Covering a molecule with small reduced density matrices: 10 electrons in 7 orbitals of the molecule H₃NOS (SMILES NOS)

The molecule H₃NOS (SMILES NOS). Bond lengths in Å: O–S 1.69; S–H6 1.35. We keep 10 electrons in 7 localized RHF/6-31G orbitals, and freeze the other 24. Filled in the mean field: 1 = σ(O–S), 2 = sp(O), 3 = σ(S–H6), 4 = sp(S), 5 = p(S). Empty: 6 = σ*(O–S), 7 = σ*(S–H6).

H = Σ h_pq E_pq + ½ Σ (pq|rs)(E_pq E_rs − δ_qr E_ps), where E_pq = a_p†a_q + b_p†b_q, and a and b annihilate up and down electrons. Our bounds are for this finite model, defined by these rounded integrals, with h_pq = h_qp, (pq|rs) = (qp|rs) = (rs|pq) and all others zero. Repulsion integrals under 15 were replaced by their mean field. All energies are in millihartree.
h11 = −4823, h22 = −4363, h33 = −3989, h44 = −4035, h55 = −3744, h66 = −3843, h77 = −3225, h12 = −354, h13 = −121, h14 = −178, h15 = −15, h16 = −118, h17 = −6, h23 = −14, h24 = −4, h25 = 46, h26 = −196, h34 = −250, h35 = 1, h36 = 57, h37 = −420, h46 = 215, h47 = −64, h67 = 71
(11|11) = 717, (11|22) = 565, (11|33) = 335, (11|44) = 355, (11|55) = 365, (11|66) = 557, (11|77) = 332, (22|22) = 913, (22|33) = 242, (22|44) = 242, (22|55) = 259, (22|66) = 479, (22|77) = 246, (33|33) = 609, (33|44) = 370, (33|55) = 395, (33|66) = 353, (33|77) = 541, (44|44) = 578, (44|55) = 465, (44|66) = 403, (44|77) = 381, (55|55) = 475, (55|66) = 384, (55|77) = 380, (66|66) = 502, (66|77) = 347, (77|77) = 526
(12|12) = 35, (14|14) = 20, (16|16) = 152, (26|26) = 40, (34|34) = 23, (35|35) = 29, (36|36) = 19, (37|37) = 140, (45|45) = 88, (46|46) = 56, (47|47) = 45, (56|56) = 21, (57|57) = 20, (67|67) = 18
(11|12) = 53, (11|13) = 24, (11|14) = 28, (11|16) = 136, (11|26) = 42, (11|36) = −26, (11|37) = 60, (11|46) = −70, (11|67) = −34, (22|16) = 188, (22|17) = −23, (22|26) = −33, (22|36) = −20, (22|37) = 28, (22|46) = −52, (22|67) = −33, (33|16) = −58, (33|17) = 26, (33|26) = 24, (33|34) = 36, (33|37) = −44, (33|47) = 64, (44|16) = −82, (44|26) = 31, (44|36) = 18, (44|37) = 93, (44|46) = 15, (44|47) = −31, (44|67) = 26, (55|16) = −65, (55|26) = 28, (55|34) = 23, (55|37) = 76, (66|12) = 28, (66|16) = 62, (66|26) = 29, (66|37) = 66, (66|46) = −34, (66|67) = −15, (77|16) = −50, (77|17) = 20, (77|26) = 23, (77|34) = 17, (77|37) = −58, (77|47) = 43
(12|16) = 22, (12|26) = 32, (14|46) = −30, (15|56) = −16, (16|17) = −17, (16|37) = −21, (16|46) = −15, (16|67) = −18, (34|37) = 16, (34|47) = 28, (35|45) = 26, (35|57) = 21, (36|67) = 15, (37|47) = −16, (45|56) = −15, (45|57) = 17, (46|47) = 19

We want to raise a lower bound on the energy E of the lowest singlet by treating small clusters of orbitals exactly. Which clusters should they be, and how much does it matter that they agree where they overlap? The variational 2-RDM (two-electron reduced density matrix) lower bound, or bootstrap, is a semidefinite program. Its unknowns are the one- and two-body moments (expectation values), and it minimizes ⟨H⟩ under conditions that the true state meets. The moments that it finds, the minimizer, need not be those of any state. They can be taken real, and averaged over spin rotations. We start with the sum rules ⟨N⟩ = 10, ⟨E_pq N⟩ = 10⟨E_pq⟩ and ⟨S²⟩ = 0, and with ⟨O†O⟩ ≥ 0 for every O that removes two electrons (the P condition), adds two (Q) or moves one (G). At each step we try several further conditions, and keep the cheapest that gains at least nine tenths as much as the best.

For orbital 1, say, α1 = a1†a1, β1 = b1†b1, α1′ = 1 − α1, n1 = E11, m1 = 2 − n1, S1 is its spin, and z1 and d1 project on zero and double occupation. A configuration lists the number of electrons in each orbital. The upper bound comes from a truncated configuration-interaction (CI) trial state, here multireference CISD (up to two electrons moved from 2222200 or 0222220), at −24675.095. Its main configurations, with their weights rounded down, are 2222200 96.5%, 0222220 1.2%, 2202202 1.0%, 1221220 0.20%, 2220220 0.17%, 1122220 0.16%. We build several such states with the help of full CI, which is affordable here, and pick one with a small error. Full CI also guides the search, by showing how much is left to gain. Numbers are computed in floating point unless they are called proved. Proved bounds are rounded outwards. Unproved energies and gains can be off by 1 in their last digit, as we round them so that they add up. Working uses the printed numbers, an expectation value given without working uses the unrounded moments, and a 0 may be a small number rounded.

Step 1. P, Q and G give −24676.584, which leaves a gap of 1.489. We show a few of the moments, rounded, in units of 10⁻⁴. We mostly pick ones that differ a lot from the trial state's, or that a test below depends on.
moment | meaning | trial state | minimizer
d7 | σ*(S–H6) doubly occupied | 131 | 141
m3m5 | holes in σ(S–H6) times holes in p(S) | 0 | 12
m3n6 | holes in σ(S–H6) times electrons in σ*(O–S) | 17 | 207
m3n7 | holes in σ(S–H6) times electrons in σ*(S–H6) | 458 | 497
n6n7 | electrons in σ*(O–S) times electrons in σ*(S–H6) | 18 | 243
E73² | a pair from σ(S–H6) to σ*(S–H6) | −2031 | −2072
E71E67 | electrons from σ(O–S) to σ*(S–H6) and from σ*(S–H6) to σ*(O–S) | 1 | 21
Against the trial state, the minimizer changes the terms of H that move no electrons by +3.69. Among the others, it saves most on moving a pair from σ(S–H6) to σ*(S–H6) (−0.58), then a pair from σ(S–H6) to σ*(O–S) (−0.54), then two electrons from σ(O–S) and σ(S–H6) to σ*(O–S) and σ*(S–H6) (−0.53).
With K = n6 + n7 electrons excited, ⟨K(K − 1)⟩/⟨K⟩ would be 1 for double excitations alone. It is 1.01 in the trial state and 1.61 in the minimizer, whose excitations come in larger bunches.

Erdahl's T1 condition is ⟨O†O + OO†⟩ ≥ 0 for any sum O of products of three annihilators. The three-body terms cancel. T2 is like T1, but for products of a creator followed by two annihilators. The negative eigenvalues of the whole T1 matrix, over spin orbitals, add up to −242 in those units, with most weight on products of the orbitals 367 (13%), 377 (10%), 137 (8%) and 366 (7%). Those of T2 add up to −2140, led by 7†16 (4%), 1†37 (4%), 6†16 (4%) and 6†17 (4%).

To find the numbered tests, we scan thousands of simple inequalities at the minimizer, and pick a few that it breaks, favouring short ones with a large estimated gain.

(1) This tests the amplitude for moving a pair from σ(S–H6) to p(S) with the T2 operators u = E57a3, v = E35a7 and w = E37a5, writing (u,v) for ⟨u†v + vu†⟩.
(u,u) = ⟨m3 − ½ m3m5 − ½ m3n7 + ½ m5n7 − 2 S5·S7⟩ = 251 − ½(12) − ½(497) + ½(22) − 2(1) = 5.5
(v,v) = ⟨m5 − ½ m3m5 + ½ m3n7 − ½ m5n7 − 2 S3·S5⟩ = 19 − ½(12) + ½(497) − ½(22) − 2(0) = 250.5
(w,w) = ⟨m5 − ½ m3m5 + ½ m3n7 − ½ m5n7 − 2 S3·S7⟩ = 19 − ½(12) + ½(497) − ½(22) − 2(−1) = 252.5
(u,v) = ⟨−½ E53²⟩ = −½(50) = −25
(u,w) = ⟨−½ E53²⟩ = −½(50) = −25
(v,w) = ⟨−½ m5 + ¼ m3m5 − ¼ m3n7 + ¼ m5n7 + S3·S5 + S3·S7 − S5·S7⟩ = −½(19) + ¼(12) − ¼(497) + ¼(22) + 0 + (−1) − 1 ≈ −127
For O = 5u + v + w, (O,O) = 25(5.5) + 250.5 + 252.5 + 10(−25) + 10(−25) + 2(−127) = −113.5, which is impossible. The trial state gives 150.

(2) This tests the amplitude for moving two electrons from σ(S–H6) and σ*(O–S) to σ(O–S) and σ*(S–H6) with the T2 operators u = b7†a6a7, v = b6†a1a6 and w = b3†a1a7.
(u,u) = ⟨α6α7β7′ + α6′α7′β7⟩ = ⟨½ n7 − d7 + ⅔ S6·S7⟩ = ½(298) − 141 + ⅔(−8) ≈ 2.7
(v,v) = ⟨α1α6β6′ + α1′α6′β6⟩ = ⟨½ n6 − d6 + ⅔ S1·S6⟩ = ½(445) − 213 + ⅔(−4) ≈ 6.8
(w,w) = ⟨α1β3′α7 + α1′β3α7′⟩ = ⟨½ m1 − ¼ m1m3 − ¼ m1n7 + ¼ m3n7 + ⅓ S1·S3 + ⅓ S1·S7 + ⅓ S3·S7⟩ = ½(314) − ¼(137) − ¼(162) + ¼(497) + ⅓(−3) + ⅓(−2) + ⅓(−1) = 204.5
(u,v) = ⟨a7†b6†b7a1⟩ = ⟨⅙ E61n7 + ⅓ E71E67⟩ = ⅙(−14) + ⅓(21) ≈ 4.7
(u,w) = ⟨−a1†b7†b3a6⟩ = ⟨−⅙ E13E76 − ⅓ E73E16⟩ = −⅙(−36) − ⅓(−114) = 44
(v,w) = ⟨−a7†b6†b3a6⟩ = ⟨−⅙ E73n6 − ⅓ E63E76⟩ = −⅙(−3) − ⅓(−10) ≈ 3.8
For O = 6u − 2v − w, (O,O) = 36(2.7) + 4(6.8) + 204.5 − 24(4.7) − 12(44) + 4(3.8) ≈ −297, which is impossible. The trial state gives 114.

We can ask that a few orbitals have a positive reduced density matrix, with only the electron numbers and spins that the other orbitals can complete. Its higher moments are new unknowns, shared with any other condition on those orbitals.
A condition's cost is its number of Lagrange multipliers: one for an equation or inequality, and r(r + 1)/2 for each spin block with r rows, which makes 3724 for P, Q and G. Its least eigenvalue is that of its matrix at the current minimizer, in the moments' units, with a row for each distinct product of operators. Its gain is the rise in the bound when we add it and solve again. A density matrix has a row for each allowed state. Higher moments are chosen to make the least eigenvalue as large as possible, even where kept conditions share them.
We rank the small sets of orbitals by an estimate of their gain, and try the leading ones and a few others. Once we have kept two sets of four orbitals, we rank only sets of three, and try a set of four only if a test points to it or it was a runner-up in the last step.
condition | cost | least eigenvalue | gain
density matrix of {1,3,7} | 91 | −2.6 | 0.308
density matrix of {2,5,7} | 91 | −0.11 | 0.004
density matrix of {3,4,7} | 91 | −0.86 | 0.239
density matrix of {3,5,7} | 91 | −0.53 | 0.070
density matrix of {3,6,7} | 91 | −3.7 | 0.374
density matrix of {1,3,6,7} | 507 | −2.7 | 0.723
density matrix of {3,4,6,7} | 507 | −3.5 | 0.809
We keep the density matrix of {3,4,6,7}, and the gap falls to 0.680.

T2′ extends T2 by letting each of its two squares add its own single annihilators, on any of the same orbitals, to O. Braces limit O to some orbitals. Doublet or quartet limits O to that spin. An independent density matrix keeps its higher moments to itself, which matters only if it has two or more orbitals in common with another.
How much of that density matrix was needed? Each of these follows from it, and is tried in its place.
condition | cost | least eigenvalue | gain | part of its gain
T1 on {3,4,6,7} | 220 | −8.0 | 0.089 | 11%
quartet T2 on {3,4,6,7} | 300 | −13 | 0.305 | 38%
density matrices of {3,4,6}, {3,4,7}, {3,6,7} and {4,6,7} | 364 | −3.9 | 0.576 | 71%
independent density matrices of {3,4,6}, {3,4,7}, {3,6,7} and {4,6,7} | 364 | – | 0.422 | 52%
T2′ on {3,4,6,7} | 2928 | −32 | 0.488 | 60%
T1 on {3,4,6,7} plus T2′ on {3,4,6,7} | 3148 | – | 0.488 | 60%

Step 2.
moment | meaning | trial state | minimizer
n6 | electrons in σ*(O–S) | 409 | 431
n7 | electrons in σ*(S–H6) | 276 | 292
n6n7 | electrons in σ*(O–S) times electrons in σ*(S–H6) | 18 | 41
E21 | an electron from σ(O–S) to sp(O) | 91 | 98
E73² | a pair from σ(S–H6) to σ*(S–H6) | −2031 | −2067

condition | cost | least eigenvalue | gain if independent | gain
density matrix of {1,4,5} | 91 | −0.02 | – | 0.001
density matrix of {1,5,6} | 91 | −0.03 | – | 0.001
density matrix of {1,5,7} | 91 | −0.15 | – | 0.006
density matrix of {5,6,7} | 91 | −0.20 | 0.012 | 0.012
density matrix of {1,3,4,7} | 507 | −0.13 | 0.057 | 0.069
density matrix of {1,3,6,7} | 507 | −0.25 | 0.138 | 0.166
We keep the density matrix of {1,3,6,7}, and the gap falls to 0.514.

Step 3. The unit is now 10⁻⁵.
moment | meaning | trial state | minimizer
n6 | electrons in σ*(O–S) | 4093 | 4282
z5 | p(S) empty | 64 | 80
n6n7 | electrons in σ*(O–S) times electrons in σ*(S–H6) | 181 | 384
S5·S6 | spin correlation of p(S) and σ*(O–S) | 0 | −7
E73² | a pair from σ(S–H6) to σ*(S–H6) | −20306 | −20646

The negative eigenvalues of T1 add up to −190, led by 166 (24%), 566 (16%), 377 (11%) and 477 (10%). Those of T2 add up to −2372, led by 1†16 (3%), 4†16 (3%), 6†16 (2%) and 5†27 (2%).

(3) This tests the amplitude for moving an electron from sp(O) to p(S) with the T2 operators u = b5†a5a6, v = b5†a1a5 and w = b2†a5a6.
(u,u) = ⟨α5β5′α6 + α5′β5α6′⟩ = ⟨½ m5 − z5 + ⅔ S5·S6⟩ = ½(174) − 80 + ⅔(−7) ≈ 2.3
(v,v) = ⟨α1α5β5′ + α1′α5′β5⟩ = ⟨½ m5 − z5 + ⅔ S1·S5⟩ = ½(174) − 80 + ⅔(−3) = 5
(w,w) = ⟨β2′α5α6 + β2α5′α6′⟩ = ⟨½ m5 − ¼ m2m5 + ¼ m2n6 − ¼ m5n6 + ⅓ S2·S5 + ⅓ S2·S6 + ⅓ S5·S6⟩ = ½(174) − ¼(35) + ¼(814) − ¼(284) + ⅓(−4) + ⅓(−20) + ⅓(−7) ≈ 200
(u,v) = ⟨a6†a1α5′ − a6†a1β5′⟩ = ⟨−⅙ E61m5 + ⅓ E65E51⟩ = −⅙(−20) + ⅓(−1) = 3
(u,w) = ⟨b5†b2α5′ − b5†b2α6⟩ = ⟨½ m5E52 − ⅓ E52n6 − ⅙ E62E56⟩ = ½(−26) − ⅓(−179) − ⅙(91) = 31.5
(v,w) = ⟨a6†b5†b2a1⟩ = ⟨⅙ E51E62 + ⅓ E61E52⟩ = ⅙(4) + ⅓(0) ≈ 0.7
For O = 6u − 2v − w, (O,O) = 36(2.3) + 4(5) + 200 − 24(3) − 12(31.5) + 4(0.7) ≈ −144, which is impossible. The trial state gives 40.

condition | cost | least eigenvalue | gain if independent | gain
density matrix of {1,3,5} | 91 | −0.92 | 0.006 | 0.006
density matrix of {1,5,6} | 91 | −0.50 | 0.004 | 0.004
density matrix of {2,3,4} | 91 | 0.05 | 0.000 | 0.000
density matrix of {2,5,6} | 91 | −0.51 | – | 0.006
density matrix of {5,6,7} | 91 | −2.0 | 0.016 | 0.016
density matrix of {1,2,5,6} | 507 | −0.51 | 0.011 | 0.012
density matrix of {1,3,4,7} | 507 | −0.87 | 0.037 | 0.055
We keep the density matrix of {1,3,4,7}, and the gap falls to 0.459.

In one more step we solve with 7 conditions, but the one that we would keep narrows the gap by only 3%. We stop without it.

These three additions cost 1521. Leaving out each addition in turn would lose 0.146, 0.152 and 0.055. For comparison, P, Q and G would leave 0.832 with the density matrices of all triples at a cost of 3185, or 0.799 with all of T1 at a cost of 6958, or 0.278 with all of T2′ at a cost of 74781.

For the conditions that we kept, the Lagrange multipliers write H as a constant plus terms with nonnegative expectation values (a sum-of-squares certificate, too long to print). Rounding them and the trial state, checking in exact arithmetic and rounding the result outwards proves −24675.554 ≤ E ≤ −24675.094.
Evaluating the certificate in the trial state shows where the remaining gap is, rounded so as to add up: 0.086 in P, 0.085 in Q, 0.136 in G, 0.062 in the density matrix of {3,4,6,7}, 0.043 in the density matrix of {1,3,6,7} and 0.047 in the density matrix of {1,3,4,7}. Full CI gives −24675.364, so 0.269 of the gap is the trial state's own error.